An image state above a dielectric film in a pressing field

A film of thickness d = 20 and permittivity 11/9 lies on a metal, so v = 0.025/z + 0.2475Σ (−0.1)ⁿ⁻¹/(z + 20n) over n ≥ 1. In atomic units H = −½ d²/dz² + V on the continuum z > 0, with a hard wall at 0 and V = −v + 0.0002z. Enclose E, the third level.

Bounds are rounded outwards (lower ones down, upper ones up), and coefficients so as to raise the parabola. Gaps and percentages come from the printed numbers.

Near 0, v ≈ 0.025/z + 0.01179, and far out v ≈ 0.25/z − (45/11)/z². Since V ≥ −0.25/z, the Coulomb level with two nodes, n = 3, gives E ≥ −0.25²/(2·3²) = −1/288. V is concave in z², so it lies below the parabola −0.000396 + 0.000002648z² that touches at z = 49. Its frequency is ω = √0.000005296, so E ≤ −0.000396 + 5.5ω ≤ 0.012262.

Some values, each from the unrounded v:
z | z·v | V | parabola
1 | 0.0362 | −0.0360 | −3.93e-4
4 | 0.0641 | −0.0152 | −3.54e-4
10 | 0.103 | −0.00829 | −1.31e-4
20 | 0.141 | −0.00305 | 6.63e-4
30 | 0.164 | 5.45e-4 | 0.00199
40 | 0.179 | 0.00354 | 0.00384
70 | 0.203 | 0.0111 | 0.0126
100 | 0.215 | 0.0179 | 0.0261
200 | 0.231 | 0.0388 | 0.106

Temple's E ≥ ⟨H⟩ − variance/(ρ − ⟨H⟩) needs a floor ρ under all but three levels. Counting nodes in a staircase below V gives ρ = 0.01399.

Lehmann's and Ritz's bounds from z (1 + (α − 0.025)z)exp(−αz), with a geometric sequence of α chosen afresh in each row. The moments (uncertified) are Ritz's, and the variance is that of the mixture with the highest Temple bound. Gaps are relative to the last ⟨v⟩.
functions | first α | ratio | ⟨z⟩ | ⟨v⟩ | variance | lower | upper | gap/⟨v⟩ | seconds, given the α
3 | 0.076 | 1.2 | 60.1 | 0.00417 | 9.4e-6 | 0.0077 | 0.0116 | 0.78 | 0.03
4 | 0.1 | 1.2 | 48.2 | 0.00490 | 3.0e-6 | 0.00955 | 0.01038 | 0.17 | 0.02
5 | 0.1 | 1.2 | 48.0 | 0.00493 | 1.8e-6 | 0.00995 | 0.01038 | 0.085 | 0.03
7 | 0.09 | 1.2 | 45.2 | 0.00501 | 1.9e-7 | 0.010091 | 0.010127 | 0.0072 | 0.04
10 | 0.08 | 1.2 | 44.9 | 0.00503 | 1.3e-8 | 0.0101118 | 0.0101148 | 6.0e-4 | 0.05
14 | 0.05 | 1.2 | 44.9 | 0.00503 | 7.7e-9 | 0.01011372 | 0.01011450 | 1.6e-4 | 0.06
19 | 0.03 | 1.2 | 44.9 | 0.00503 | 2.0e-10 | 0.010114356 | 0.010114397 | 8.2e-6 | 0.08

So 0.010114356 ≤ E ≤ 0.010114397. Half of the variance comes from z < 57 with three functions, and from z < 95 with 19. Relative to ⟨v⟩, the earlier lower bound falls short of the best upper one by 270% (Coulomb).

Varying d:
d | parabola | lower | upper
7 | 0.011506 | 0.0083893 | 0.0083895
14 | 0.011957 | 0.0095162 | 0.0095169
20 | 0.012262 | 0.0101143 | 0.0101144
28 | 0.012594 | 0.0106700 | 0.0106709
56 | 0.013357 | 0.0117347 | 0.0117354